C₆³⁵⁺ as a ladder: a two-sided bound from Temple's inequality, with the next level bounded by Sturmians

An electron moves around these fixed nuclei, with positions (x, y, z) in bohr:
  1: charge 6 at (0.24, 0.12, 0)
  2: charge 6 at (0.24, −0.12, 0)
  3: charge 6 at (0, 0.12, 0)
  4: charge 6 at (0, −0.12, 0)
  5: charge 6 at (−0.24, 0.12, 0)
  6: charge 6 at (−0.24, −0.12, 0)
E is the ground-state energy. In atomic units, without the constant repulsion between the nuclei, H = −∇²/2 + V, where V is the sum over the nuclei of −(charge)/(distance from the nucleus). Write Δ for ∇².
A variational calculation with many Gaussians gives E ≈ −134.58 (computed). It guides the search, but the proof does not rely on it. The task is to bound E from both sides, without a basis set. Proved bounds are rounded outwards at each step, and the window comes from the printed bounds.

Let E₁ be the next level among states that are even in x, y and z, as the lowest one is. On these states (H − E)(H − E₁) ≥ 0, as no level lies between. For a trial state with mean ⟨H⟩ < E₁ and variance σ² = ⟨H²⟩ − ⟨H⟩², that gives
  ⟨H⟩ − σ²/(E₁ − ⟨H⟩) ≤ E ≤ ⟨H⟩ (Temple's inequality).
E₁ may be replaced by a proved lower bound that is still above ⟨H⟩, but not by a variational estimate, which is too high. So first bound E₁ from below.

Let T = (k² − ∇²)/2. By the Birman–Schwinger principle, H has as many levels below −k²/2 as −kT⁻¹V has eigenvalues above k. For one nucleus of charge Z, that operator's eigenvalues are Z/n, and its eigenfunctions are the Sturmians of shell n, which are hydrogen-like orbitals that all have the exponent k. Keep the shells n ≤ N on each nucleus, and raise its other eigenvalues to Z/(N + 1). In the inner product ⟨f|T|g⟩, that gives
  −kT⁻¹V ≤ C + F,
where the number C is the sum of Z/(N + 1) over the nuclei, and F is the sum of Z(1/n − 1/(N + 1)) times the projection on each shell that is kept. F has finite rank, so its eigenvalues are those of a small matrix of the Sturmians' overlaps. These are polynomials times exponentials, such as (1 + kR) exp(−kR) for two 1s Sturmians a distance R apart. If C plus F's second largest eigenvalue on these states is at most k, then E₁ ≥ −k²/2. Each step tries one more shell on each group of nuclei, up to N = 3, and keeps the best if it gains enough. Here are the smallest such k, rounded up, as shells are added, where N is listed for the groups of nuclei {1, 2, 5, 6} and {3, 4}:
  N | size of the matrix | C | k | F's two largest eigenvalues | −k²/2, rounded down
  1, 1 | 2 | 18.000 | 21 | 3.312, 2.925 | −221
  2, 1 | 5 | 14.000 | 17.4 | 4.719, 3.305 | −152 (kept)
  1, 2 | 4 | 16.000 | 19.2 | 4.415, 3.139 | −185
  3, 1 | 11 | 12.000 | 16.1 | 6.029, 4.075 | −130
  2, 2 | 7 | 12.000 | 15.9 | 6.014, 3.891 | −127 (kept)
  3, 2 | 13 | 10.000 | 14.6 | 7.929, 4.562 | −107 (kept)
  2, 3 | 11 | 11.000 | 15.4 | 7.085, 4.321 | −119
  3, 3 | 17 | 9.000 | 14.1 | 9.178, 5.046 | −100 (kept)
At k = 14.1, the condition was verified in interval arithmetic, which proves E₁ ≥ −100.

Terms that are alike share a coefficient, and are written as sums:
  Σ is over all the nuclei
  Σ_A is over nuclei 1, 2, 5 and 6
  Σ_B is over nuclei 3 and 4
  Σ_K is over the pairs (1, 2) and (5, 6), 0.24 apart
  Σ_L is over the pairs (1, 3), (2, 4), (5, 3) and (6, 4), 0.24 apart
  Σ_M is over the pair (3, 4), 0.24 apart
  Σ_N is over the pairs (1, 4), (2, 3), (5, 4) and (6, 3), 0.34 apart
  Σ_T is over the triples (1, 2, 3), (2, 1, 4), (5, 6, 3) and (6, 5, 4)
  Σ_U is over the triples (1, 3, 4), (2, 4, 3), (5, 3, 4) and (6, 4, 3)
Inside a sum, a, b and d are the electron's distances from the first, second and third nucleus. So |∇a| = 1 and Δa = 2/a, and c = ∇a·∇b is the cosine of the angle between the directions to the two nuclei. Also r² = x² + y² + z².

Now take ψ = P, with P a combination of Slater-like functions, so that Hψ = VP − ΔP/2. The variance is the mean square of Hψ/ψ − ⟨H⟩, the deviation of the local energy. The tables of regions show where that is large, but do not steer the search. Each round scans a fixed list of functions, with exponents and constants sized from the variational calculation, skipping any that are nearly combinations of those in use. Of the candidates that do not raise ⟨H⟩ too far, it keeps the one that gives the least σ². The others shown are sampled afterwards, favouring a low σ² or ⟨H⟩ but leaving out near-ties with the one kept. These rounds are only computed, and the last state is then treated rigorously.

Using the computed E, draw an exponent at random near 0.9√(−2E), and round it. Start with equal orbitals on all the nuclei, P = Σ(exp(−14a)).
Then ⟨H⟩ ≈ −119.7 and σ² ≈ 6600. Temple's correction is about 6600/20 ≈ 330.

Round 1. The variance comes from these regions:
  region | probability | share of σ² | mean deviation there
  within 0.1 of nucleus 1, 2, 5 or 6 | 29% | 63% | 50
  within 0.1 of nucleus 3 or 4 | 17% | 25% | 17
  in between | 53% | 12% | −32
  over 0.3 from every nucleus | 1% | under 0.5% | −17
Some of the candidates have these Laplacians:
  f = Σ_N(exp(−10a − 10b)), Δf = Σ_N((−20/a − 20/b + 200 + 200c) exp(−10a − 10b)).
  f = Σ_L((a − b)² exp(−7a − 7b)), Δf = Σ_L((4(a − b)/a − 14(a − b)²/a − 4(a − b)/b − 14(a − b)²/b + 4(1 − c) + 98(1 + c)(a − b)²) exp(−7a − 7b)).
  f = Σ_N(exp(−14b)/(0.2 + a)), Δf = Σ_N((−28/(b(0.2 + a)) + 196/(0.2 + a) − 2/(a(0.2 + a)²) + 28c/(0.2 + a)² + 2/(0.2 + a)³) exp(−14b)).
  f = Σ_N(exp(−7a − 7b)/(a + b)), Δf = Σ_N((−14/(a(a + b)) − 14/(b(a + b)) + 98(1 + c)/(a + b) − 2/(a(a + b)²) − 2/(b(a + b)²) + 28(1 + c)/(a + b)² + 4(1 + c)/(a + b)³) exp(−7a − 7b)).
With the coefficients that minimize σ² for each of the 90 candidates, the results include:
  function | its coefficient | ⟨H⟩ | σ²
  Σ_N(exp(−10a − 10b)) | 140 | −127.68 | 1160
  Σ_L((a − b)² exp(−7a − 7b)) | −39 | −122.81 | 2830
  Σ_N(exp(−14b)/(0.2 + a)) | 0.18 | −123.62 | 6240
  Σ_U((a + b + d) exp(−4.7a − 4.7b − 4.7d)) | 16 | −133.63 | 112
  Σ_U(exp(−4.7a − 4.7b − 4.7d)) | 16 | −133.84 | 97.9
  Σ_N(exp(−7a − 7b)/(a + b)) | 18 | −129.77 | 870
Keep Σ_U(exp(−4.7a − 4.7b − 4.7d)). Rounded, P = Σ(exp(−14a)) + 16 Σ_U(exp(−4.7a − 4.7b − 4.7d)).
Then ⟨H⟩ ≈ −133.8 and σ² ≈ 98. Temple's correction is about 98/34 ≈ 2.9.

Round 2. The variance comes from these regions:
  region | probability | share of σ² | mean deviation there
  within 0.1 of nucleus 1, 2, 5 or 6 | 9% | 13% | −6
  within 0.1 of nucleus 3 or 4 | 24% | 34% | 3
  in between | 66% | 53% | within ±0.5
  over 0.3 from every nucleus | 1% | under 0.5% | −1.7
Some of the candidates have these Laplacians:
  f = Σ_L(ab exp(−10a − 10b)), Δf = Σ_L((2a/b + 2b/a − 20a(2 + c) − 20b(2 + c) + 2c + 200ab(1 + c)) exp(−10a − 10b)).
  f = Σ_K(exp(−2.8a − 11.2b) + exp(−11.2a − 2.8b)), Δf = Σ_K((−5.6/a − 22.4/b + 7.84(17 + 8c)) exp(−2.8a − 11.2b) + (−22.4/a − 5.6/b + 7.84(17 + 8c)) exp(−11.2a − 2.8b)).
  f = Σ_N((a − b) exp(−14a)), Δf = Σ_N((2/a − 2/b − 56 + 28b/a + 196a − 196b + 28c) exp(−14a)).
  f = Σ_L(exp(−2.8a − 11.2b)), Δf = Σ_L((−5.6/a − 22.4/b + 7.84(17 + 8c)) exp(−2.8a − 11.2b)).
  f = Σ_L((a + b) exp(−7a − 7b)), Δf = Σ_L((2/a + 2/b − 56 − 14a/b − 14b/a + 98a + 98b − 28c + 98ac + 98bc) exp(−7a − 7b)).
  f = x² exp(−14√(0.03 + r²))/(0.03 + r²), Δf = (2/(0.03 + r²) − 98x²/((0.03 + r²)√(0.03 + r²)) − 14x²/(0.03 + r²)² + 196r²x²/(0.03 + r²)² + 70r²x²/((0.03 + r²)²√(0.03 + r²)) + 8r²x²/(0.03 + r²)³) exp(−14√(0.03 + r²)).
With the coefficients that minimize σ² for each of the 89 candidates, the results include:
  function | its coefficient | ⟨H⟩ | σ²
  Σ_U((a + b + d) exp(−4.7a − 4.7b − 4.7d)) | 9.0 | −134.35 | 43.7
  Σ_L(ab exp(−10a − 10b)) | 130 | −134.38 | 59.6
  Σ_K(exp(−2.8a − 11.2b) + exp(−11.2a − 2.8b)) | 0.80 | −133.99 | 93.3
  Σ_N((a − b) exp(−14a)) | 1.1 | −133.90 | 82.0
  Σ_L(exp(−2.8a − 11.2b)) | 0.75 | −133.79 | 88.3
  Σ_L((a + b) exp(−7a − 7b)) | 10 | −134.38 | 38.5
  x² exp(−14√(0.03 + r²))/(0.03 + r²) | 10 | −133.94 | 92.0
Keep Σ_L((a + b) exp(−7a − 7b)). Rounded, P = Σ(exp(−14a)) + 10 Σ_U(exp(−4.7a − 4.7b − 4.7d)) + 10 Σ_L((a + b) exp(−7a − 7b)).
Then ⟨H⟩ ≈ −134.4 and σ² ≈ 39. Temple's correction is about 39/34 ≈ 1.1.

Round 3. The variance comes from these regions:
  region | probability | share of σ² | mean deviation there
  within 0.1 of nucleus 1, 2, 5 or 6 | 10% | 26% | −3
  within 0.1 of nucleus 3 or 4 | 22% | 29% | −2
  in between | 67% | 41% | 0.9
  over 0.3 from every nucleus | 1% | 4% | 11
Some of the candidates have these Laplacians:
  f = exp(−20√(0.03 + r²)), Δf = (400r²/(0.03 + r²) + 20r²/((0.03 + r²)√(0.03 + r²)) − 60/√(0.03 + r²)) exp(−20√(0.03 + r²)).
  f = Σ_M(ab exp(−7a − 7b)), Δf = Σ_M((2a/b + 2b/a − 14a(2 + c) − 14b(2 + c) + 2c + 98ab(1 + c)) exp(−7a − 7b)).
  f = Σ_K(b exp(−14a) + a exp(−14b)), Δf = Σ_K((2/b − 28b/a + 196b − 28c) exp(−14a) + (2/a − 28a/b + 196a − 28c) exp(−14b)).
With the coefficients that minimize σ² for each of the 88 candidates, the results include:
  function | its coefficient | ⟨H⟩ | σ²
  exp(−20√(0.03 + r²)) | −40 | −134.48 | 19.2
  Σ_M(ab exp(−7a − 7b)) | −110 | −134.38 | 30.5
  Σ_K(b exp(−14a) + a exp(−14b)) | −1.7 | −134.44 | 21.3
Keep exp(−20√(0.03 + r²)). Rounded, P = Σ(exp(−14a)) + 16 Σ_U(exp(−4.7a − 4.7b − 4.7d)) + 9 Σ_L((a + b) exp(−7a − 7b)) − 40 exp(−20√(0.03 + r²)).
Then ⟨H⟩ ≈ −134.47 and σ² ≈ 19. Temple's correction is about 19/34 ≈ 0.56.

Round 4. The variance comes from these regions:
  region | probability | share of σ² | mean deviation there
  within 0.1 of nucleus 1, 2, 5 or 6 | 10% | 20% | −4
  within 0.1 of nucleus 3 or 4 | 22% | 34% | −1
  in between | 67% | 40% | 0.6
  over 0.3 from every nucleus | 1% | 6% | 10
Some of the candidates have these Laplacians:
  f = Σ_B(a³ exp(−14a)), Δf = Σ_B((12a − 112a² + 196a³) exp(−14a)).
  f = Σ_L(ab exp(−7a − 7b)), Δf = Σ_L((2a/b + 2b/a − 14a(2 + c) − 14b(2 + c) + 2c + 98ab(1 + c)) exp(−7a − 7b)).
  f = Σ_N((a − b)² exp(−7a − 7b)), Δf = Σ_N((4(a − b)/a − 14(a − b)²/a − 4(a − b)/b − 14(a − b)²/b + 4(1 − c) + 98(1 + c)(a − b)²) exp(−7a − 7b)).
  f = Σ_N((a + b)² exp(−7a − 7b)), Δf = Σ_N((4(a + b)/a − 14(a + b)²/a + 4(a + b)/b − 14(a + b)²/b + 4(1 + c) − 56(1 + c)(a + b) + 98(1 + c)(a + b)²) exp(−7a − 7b)).
With the coefficients that minimize σ² for each of the 87 candidates, the results include:
  function | its coefficient | ⟨H⟩ | σ²
  Σ_B(a³ exp(−14a)) | −140 | −134.524 | 13.9
  Σ_L(ab exp(−7a − 7b)) | −90 | −134.510 | 12.3
  Σ_N((a − b)² exp(−7a − 7b)) | 12 | −134.471 | 18.8
  Σ_N((a + b)² exp(−7a − 7b)) | −10 | −134.493 | 17.2
Keep Σ_L(ab exp(−7a − 7b)). Rounded, P = Σ(exp(−14a)) + 20 Σ_U(exp(−4.7a − 4.7b − 4.7d)) + 30 Σ_L((a + b) exp(−7a − 7b)) − 40 exp(−20√(0.03 + r²)) − 90 Σ_L(ab exp(−7a − 7b)).
Then ⟨H⟩ ≈ −134.51 and σ² ≈ 13. Temple's correction is about 13/35 ≈ 0.37.

Round 5. The variance comes from these regions:
  region | probability | share of σ² | mean deviation there
  within 0.1 of nucleus 1, 2, 5 or 6 | 10% | 25% | −3
  within 0.1 of nucleus 3 or 4 | 22% | 24% | 0.6
  in between | 67% | 50% | 0.2
  over 0.3 from every nucleus | 1% | 1% | −0.9
Some of the candidates have these Laplacians:
  f = Σ_K(exp(−7a − 7b)), Δf = Σ_K((−14/a − 14/b + 98 + 98c) exp(−7a − 7b)).
  f = Σ_B(a² exp(−20a)), Δf = Σ_B((6 − 120a + 400a²) exp(−20a)).
  f = Σ_M((a − b)² exp(−7a − 7b)), Δf = Σ_M((4(a − b)/a − 14(a − b)²/a − 4(a − b)/b − 14(a − b)²/b + 4(1 − c) + 98(1 + c)(a − b)²) exp(−7a − 7b)).
  f = Σ_K((a − b) exp(−14a) + (b − a) exp(−14b)), Δf = Σ_K((2/a − 2/b − 56 + 28b/a + 196a − 196b + 28c) exp(−14a) + (−2/a + 2/b − 56 + 28a/b − 196a + 196b + 28c) exp(−14b)).
  f = Σ_K(exp(−14a − 7b) + exp(−7a − 14b)), Δf = Σ_K((−28/a − 14/b + 245 + 196c) exp(−14a − 7b) + (−14/a − 28/b + 245 + 196c) exp(−7a − 14b)).
With the coefficients that minimize σ² for each of the 86 candidates, the results include:
  function | its coefficient | ⟨H⟩ | σ²
  Σ_K(exp(−7a − 7b)) | 3.3 | −134.553 | 6.82
  Σ_B(a² exp(−20a)) | no gain (meaning under about 1%)
  Σ_T(exp(−4.7a − 4.7b − 4.7d)) | 3.4 | −134.542 | 8.02
  Σ_M((a − b)² exp(−7a − 7b)) | no gain
  Σ_K((a − b) exp(−14a) + (b − a) exp(−14b)) | 0.91 | −134.523 | 10.6
  Σ_K(exp(−14a − 7b) + exp(−7a − 14b)) | 2.4 | −134.544 | 8.84
Keep Σ_K(exp(−7a − 7b)). Rounded, P = Σ(exp(−14a)) + 24 Σ_U(exp(−4.7a − 4.7b − 4.7d)) + 34 Σ_L((a + b) exp(−7a − 7b)) − 50 exp(−20√(0.03 + r²)) − 116 Σ_L(ab exp(−7a − 7b)) + 3 Σ_K(exp(−7a − 7b)).
Then ⟨H⟩ ≈ −134.55 and σ² ≈ 6.9. Temple's correction is about 6.9/35 ≈ 0.20.

Round 6. The variance comes from these regions:
  region | probability | share of σ² | mean deviation there
  within 0.1 of nucleus 1, 2, 5 or 6 | 11% | 7% | 0.4
  within 0.1 of nucleus 3 or 4 | 21% | 48% | 0.1
  in between | 67% | 42% | within ±0.05
  over 0.3 from every nucleus | 1% | 3% | −4
Some of the candidates have these Laplacians:
  f = Σ_A(a³ exp(−14a)), Δf = Σ_A((12a − 112a² + 196a³) exp(−14a)).
  f = x² exp(−14√(0.1 + r²))/(0.1 + r²), Δf = (2/(0.1 + r²) − 98x²/((0.1 + r²)√(0.1 + r²)) − 14x²/(0.1 + r²)² + 196r²x²/(0.1 + r²)² + 70r²x²/((0.1 + r²)²√(0.1 + r²)) + 8r²x²/(0.1 + r²)³) exp(−14√(0.1 + r²)).
With the coefficients that minimize σ² for each of the 85 candidates, the results include:
  function | its coefficient | ⟨H⟩ | σ²
  Σ_A(a³ exp(−14a)) | 62 | −134.552 | 6.40
  Σ_N((a + b)² exp(−7a − 7b)) | 42 | −134.561 | 4.88
  x² exp(−14√(0.1 + r²))/(0.1 + r²) | −110 | −134.560 | 6.44
  Σ_U((a + b + d) exp(−4.7a − 4.7b − 4.7d)) | 14 | −134.568 | 3.97
Keep Σ_U((a + b + d) exp(−4.7a − 4.7b − 4.7d)). Rounded, P = Σ(exp(−14a)) + 20 Σ_U(exp(−4.7a − 4.7b − 4.7d)) + 27 Σ_L((a + b) exp(−7a − 7b)) − 50 exp(−20√(0.03 + r²)) − 150 Σ_L(ab exp(−7a − 7b)) + 3.4 Σ_K(exp(−7a − 7b)) + 14.5 Σ_U((a + b + d) exp(−4.7a − 4.7b − 4.7d)).
Then ⟨H⟩ ≈ −134.57 and σ² ≈ 4.0. Temple's correction is about 4.0/35 ≈ 0.11.

Round 7. The variance comes from these regions:
  region | probability | share of σ² | mean deviation there
  within 0.1 of nucleus 1, 2, 5 or 6 | 11% | 16% | 0.2
  within 0.1 of nucleus 3 or 4 | 21% | 39% | −0.4
  in between | 67% | 31% | 0.1
  over 0.3 from every nucleus | 1% | 14% | −5
Some of the candidates have these Laplacians:
  f = Σ_L((a − b) exp(−14a)), Δf = Σ_L((2/a − 2/b − 56 + 28b/a + 196a − 196b + 28c) exp(−14a)).
  f = Σ_A(a exp(−14a)), Δf = Σ_A((2/a − 56 + 196a) exp(−14a)).
  f = Σ_M(b exp(−14a) + a exp(−14b)), Δf = Σ_M((2/b − 28b/a + 196b − 28c) exp(−14a) + (2/a − 28a/b + 196a − 28c) exp(−14b)).
With the coefficients that minimize σ² for each of the 84 candidates, the results include:
  function | its coefficient | ⟨H⟩ | σ²
  Σ_L((a − b) exp(−14a)) | 1.3 | −134.572 | 2.33
  Σ_A(a exp(−14a)) | 1.8 | −134.566 | 3.56
  Σ_B(a² exp(−20a)) | −38 | −134.569 | 3.77
  Σ_M(b exp(−14a) + a exp(−14b)) | 2.5 | −134.575 | 2.16
Keep Σ_M(b exp(−14a) + a exp(−14b)). Rounded, P = Σ(exp(−14a)) + 20 Σ_U(exp(−4.7a − 4.7b − 4.7d)) + 25 Σ_L((a + b) exp(−7a − 7b)) − 35 exp(−20√(0.03 + r²)) − 135 Σ_L(ab exp(−7a − 7b)) + 4.4 Σ_K(exp(−7a − 7b)) + 15 Σ_U((a + b + d) exp(−4.7a − 4.7b − 4.7d)) + 2.5 Σ_M(b exp(−14a) + a exp(−14b)).
Then ⟨H⟩ ≈ −134.575 and σ² ≈ 2.2. Temple's correction is about 2.2/35 ≈ 0.063.
One more round still finds a gain, but only seven rounds were planned, so stop here.

For the last state kept, integration with interval arithmetic on boxes, with separate bounds at the nuclei and far away, gives −134.5806 ≤ ⟨H⟩ ≤ −134.5703 and σ² ≤ 2.20. Temple's correction is at most 2.20/34.5 ≤ 0.0638, which proves −134.6444 ≤ E ≤ −134.5703, a window of 0.074.